SU(3) electrons at fillings 1/3, 3/5 and 11/10 of the lowest Landau level, in a square quantum well

Electrons with three degenerate flavours on the infinite plane are confined to the lowest Landau level, with ν particles per flux quantum. Lengths are in magnetic lengths ℓ, and energies in e²/ℓ. The heights z and z′ are averaged over the lowest subband of a well of width 3, with density ∝ sin²(πz/3). The pair potential is v(r) = ⟨1/√(r² + (z − z′)²)⟩, with transform v̂(k) = (2π/k)⟨exp(−k|z − z′|)⟩. We bound ε, the least interaction energy per particle less the uniform mean field, over all flavour states, in this projected model.

Bounds are rounded outwards: lower ones and their terms down, and upper ones (the trial states' energies) up. Gaps and percentages come from the printed numbers.

The guiding centres Rⱼ have a structure factor s = ⟨|Σⱼ exp(ik·Rⱼ)|²⟩/N ≥ 0, averaged over angles and without the mean density's peak. Write x = k² and [f] = ∫s f exp(−x/2) dx. A particle has on average aₘ = 2ν − 2(−1)ᵐ + [Lₘ] ≥ 0 partners of relative angular momentum m, with Laguerre's Lₘ(x). Swapping a pair's flavours gives −(−1)ᵐ, so the SU(3) generators' structure factor, also nonnegative, has moments [Lₘ]′ = 16/3 − (4/3)aₘ for even m and −16/3 + (2/3)aₘ for odd m. With U = v̂/(4π), ε = ε₀ + [U]/2, where ε₀ = −½∫U exp(−x/2) dx = −0.43035, rounded down. Since s ≥ 0, any W ≤ U has [W] ≤ [U], and any Y ≥ 0 has [Y] ≥ 0. A certificate is a W whose moment the constraints bound from below. Interval arithmetic proves each inequality for all x > 0.

ν = 1/3.
W = 0.195L₀ + 0.035L₁ = 0.23 − 0.035x ≤ U

x | 0.5 | 1 | 2 | 3 | 4 | 7 | 10 | 15
U | 0.4779 | 0.2943 | 0.1745 | 0.1262 | 0.0994 | 0.0614 | 0.0446 | 0.0307
W | 0.2125 | 0.1950 | 0.1600 | 0.1250 | 0.0900 | −0.0150 | −0.1200 | −0.2950

So [W] = 0.32 − 0.46ν + 0.195a₀ + 0.035a₁, and ε ≥ −0.43035 + 0.08333 = −0.34702.

ν = 3/5.
W = (52/375)L₀ + 0.0142L₁ = 2293/15000 − 0.0142x ≤ U
Y = 0.0001L₀ ≥ 0

x | 0.5 | 1 | 2 | 5 | 7 | 10 | 15
U | 0.4779 | 0.2943 | 0.1745 | 0.0823 | 0.0614 | 0.0446 | 0.0307
W | 0.1458 | 0.1387 | 0.1245 | 0.0819 | 0.0535 | 0.0109 | −0.0601
Y | 0.0001 | 0.0001 | 0.0001 | 0.0001 | 0.0001 | 0.0001 | 0.0001

So [W] − [Y]′ = 0.2484 − (2293/7500)ν + 0.1388a₀ + 0.0142a₁, and ε ≥ −0.4304 + 0.0324 = −0.3980.

ν = 11/10. No short certificate was found that gains much.

Upper bounds come from Hartree–Fock states with full flavours and one partly filled. Uniform occupation f of a flavour gives its particles fε₀.

State | ν = 1/3 | ν = 3/5 | ν = 11/10
uniform occupation | −0.1434 | −0.258 | −0.3951
stripes | −0.2837 (period 4.4) | −0.344 (period 4.3) | −0.4073 (period 6.9)
triangular Wigner crystal | −0.3076 | −0.356 (of holes) | −0.4102
triangular crystal of 2-particle bubbles | −0.2793 | −0.345 (of holes) | −0.4007

Optimized lower bounds follow, first from the pair constraints up to a given m, and last with one group of them left out.

Constraints | ν = 1/3 | ν = 3/5 | ν = 11/10 | Time
s ≥ 0 alone | −0.4304 | −0.431 | −0.4304 | –
m ≤ 1 | −0.3463 | −0.398 | −0.4304 | 0.05 s
m ≤ 3 | −0.3384 | −0.398 | −0.4304 | 0.05 s
m ≤ 5 | −0.3384 | −0.398 | −0.4304 | 0.07 s
m ≤ 7 | −0.3384 | −0.397 | −0.4304 | 0.09 s
m ≤ 11 | −0.3381 | −0.397 | −0.4304 | 0.1 s
m ≤ 15 | −0.3381 | −0.397 | −0.4304 | 0.2 s
m ≤ 19 | −0.3381 | −0.397 | −0.4304 | 0.2 s
m ≤ 18 without aₘ ≥ 0 | −0.4304 | −0.431 | −0.4304 | –
m ≤ 19 without the flavour channel | −0.3381 | −0.397 | −0.4304 | –

With gaps relative to the best trial energy:
At ν = 1/3, −0.3381 ≤ ε ≤ −0.3076 (9.9%); at maximal polarization, the pair constraints of the one partly filled flavour give ε ≥ −0.3373.
At ν = 3/5, −0.397 ≤ ε ≤ −0.356 (12%); at maximal polarization, the pair constraints of the one partly filled flavour give ε ≥ −0.381.
At ν = 11/10, −0.4304 ≤ ε ≤ −0.4102 (4.9%); at maximal polarization, the pair constraints of the one partly filled flavour give ε ≥ −0.4108.

The first amplitudes at the relaxations' optima are uncertified, and 0 means under 0.0005. They're left out for ν = 11/10.

m | 0 | 1 | 2 | 3 | 4 | 5 | 6 | 7
pseudopotential Vₘ | 0.667 | 0.412 | 0.320 | 0.270 | 0.238 | 0.215 | 0.197 | 0.184
ν = 1/3: aₘ with pair constraints | 0 | 0 | 0 | 0 | 0.49 | 5.36 | 0.12 | 0
in the best trial state | 0 | 0.28 | 0 | 1.40 | 0 | 2.08 | 0 | 1.52
ν = 3/5: aₘ with pair constraints | 0 | 0 | 2.41 | 3.68 | 0 | 0 | 0 | 0
in the best trial state | 0 | 1.72 | 0 | 2.67 | 0 | 2.74 | 0 | 2.19